Casimir inequalities for a spin-½ Heisenberg strip with four sites and two triangles per cell

Each cell n ∈ ℤ has spins aₙ, bₙ, cₙ and dₙ of length ½ (ħ = 1), and

H = Σₙ [aₙ·bₙ + bₙ·dₙ + aₙ·cₙ + cₙ·dₙ + bₙ·cₙ + bₙ·bₙ₊₁].

Bound the ground-state energy per cell, e, in exact rationals by adding angular momenta.

Bounds and percentage ranges are rounded outwards (lower ends down, upper ends up), but a fraction's decimal after ≈ is rounded to the nearest. The gap and percentages come from the printed bounds.

Averaged over n, let x = ⟨aₙ·bₙ + bₙ·dₙ⟩/2, y = ⟨aₙ·cₙ + cₙ·dₙ⟩/2, z = ⟨bₙ·cₙ⟩ and u = ⟨bₙ·bₙ₊₁⟩, so that e = 2x + 2y + z + u. A block here is two groups of spins, with one coupling inside each and one between them. The pairs in a group of total length A add up to [A(A + 1) − Σs(s + 1)]/2, and groups of lengths A ≥ B have a scalar product in [−B(A + 1), AB]. A block's lowest level, averaged over its images under the lattice's symmetries, is a linear inequality on the means, and a linear program combines these.

Single bonds give x ≥ −3/4, y ≥ −3/4, z ≥ −3/4 and u ≥ −3/4, so e ≥ −3/2 − 3/2 − 3/4 − 3/4 = −9/2 = −4.5.

Blocks of three spins:
- b₁·(a₁ + d₁) ≥ −½×(1 + 1), so x ≥ −1/2 (the last optimum had −3/4).
- (a₁ + b₁ + c₁)² ≥ 3/4 (spin ½ or more) puts its three pairs' sum at or above (3/4 − 3×3/4)/2, so x + y + z ≥ −3/4 (was −9/4).
- c₁·(a₁ + d₁) ≥ −½×(1 + 1), so y ≥ −1/2 (was −3/4).
- b₂·(b₁ + b₃) ≥ −½×(1 + 1), so u ≥ −1/2 (was −3/4).
Then e = x + (x + y + z) + y + u ≥ −1/2 − 3/4 − 1/2 − 1/2 = −9/4 = −2.25. An optimal point is x = −1/2, y = −1/2, z = 1/4, u = −1/2.

Blocks of four spins:
- b₁·(a₁ + d₁ + b₂) ≥ −½×(3/2 + 1), so 2x + u ≥ −5/4 (was −3/2).
- b₂·(b₁ + a₂ + b₃) ≥ −½×(3/2 + 1), so x + 2u ≥ −5/4 (was −3/2).
Then e = (x + y + z) + (1/3)(2x + u) + (1/3)(x + 2u) + y ≥ −3/4 − 5/12 − 5/12 − 1/2 = −25/12 ≈ −2.0833. An optimal point is x = −5/12, y = −1/2, z = 1/6, u = −5/12.

Blocks of five spins:
- b₂·(b₁ + a₂ + d₂ + b₃) ≥ −½×(2 + 1), so x + u ≥ −3/4 (was −5/6).
Then e = (x + y + z) + (x + u) + y ≥ −3/4 − 3/4 − 1/2 = −2. An optimal point is x = −1/4, y = −1/2, z = 0, u = −1/2. Such blocks of six gain nothing in x, y, z and u alone.

All two-group blocks of up to six among nine consecutive spins (ordered a₁, b₁, c₁, d₁, a₂, …), with 18 unknowns, stay at −2.

From above, take products of blocks in which two groups at full length are coupled to their least total spin. The projection theorem gives the moments, and a bond between blocks has their product. Periods of 1 and 2 cells were searched.
- Single spins, repeated every two cells: point a₁, d₁, b₂, c₂ up and b₁, c₁, a₂, d₂ down. Then x = −1/4, y = −1/4, z = 1/4 and u = −1/4, so e ≤ −1.
- Pairs, repeated every cell: couple a₁ with b₁ to a singlet, so that ⟨a₁·b₁⟩ = −3/4; likewise c₁ with d₁. Then x = (−3/4 + 0)/2 = −3/8, y = (−3/4 + 0)/2 = −3/8, z = 0 and u = 0, so e ≤ −3/2 = −1.5.
- Up to five spins, repeated every cell: couple a₁ + d₁ (spin 1) with b₁ + c₁ (spin 1) to a singlet, so that, for example, ⟨a₁·b₁⟩ = −1/2. Then x = −1/2, y = −1/2, z = 1/4 and u = 0, so e ≤ −7/4 = −1.75.

Numerically, locally translation-invariant density matrices on 11 spins certify e ≥ −1.875 (0.6 s for the best cluster tried), and a matrix-product state of bond dimension 32 certifies e ≤ −1.859 (1 s). The gap between the rational bounds −2 and −7/4 is 0.250, about 13% of |e| ≈ 1.859. By the numerical bounds, the rational lower bound's own error is 50 to 57% of that gap.

The matrix-product state has x = −0.425, y = −0.500, z = 0.212 and u = −0.222 (uncertified). Its excess over −2 is the sum of each inequality's slack times its multiplier:

inequality | slack | multiplier | product
x + y + z ≥ −3/4 | 0.037 | 1 | 0.037
x + u ≥ −3/4 | 0.103 | 1 | 0.103
y ≥ −1/2 | 0.000 | 1 | 0.000

These products, from the rounded means, add up to 0.140.

With coupling J on the u bonds, e = 2x + 2y + z + Ju. The inequalities above give:

J | optimal x, y, z, u | e ≥
0 to 1 | −1/2, −1/2, 1/4, −1/4 | −7/4 − (1/4)J
1 to 4 | −1/4, −1/2, 0, −1/2 | −3/2 − (1/2)J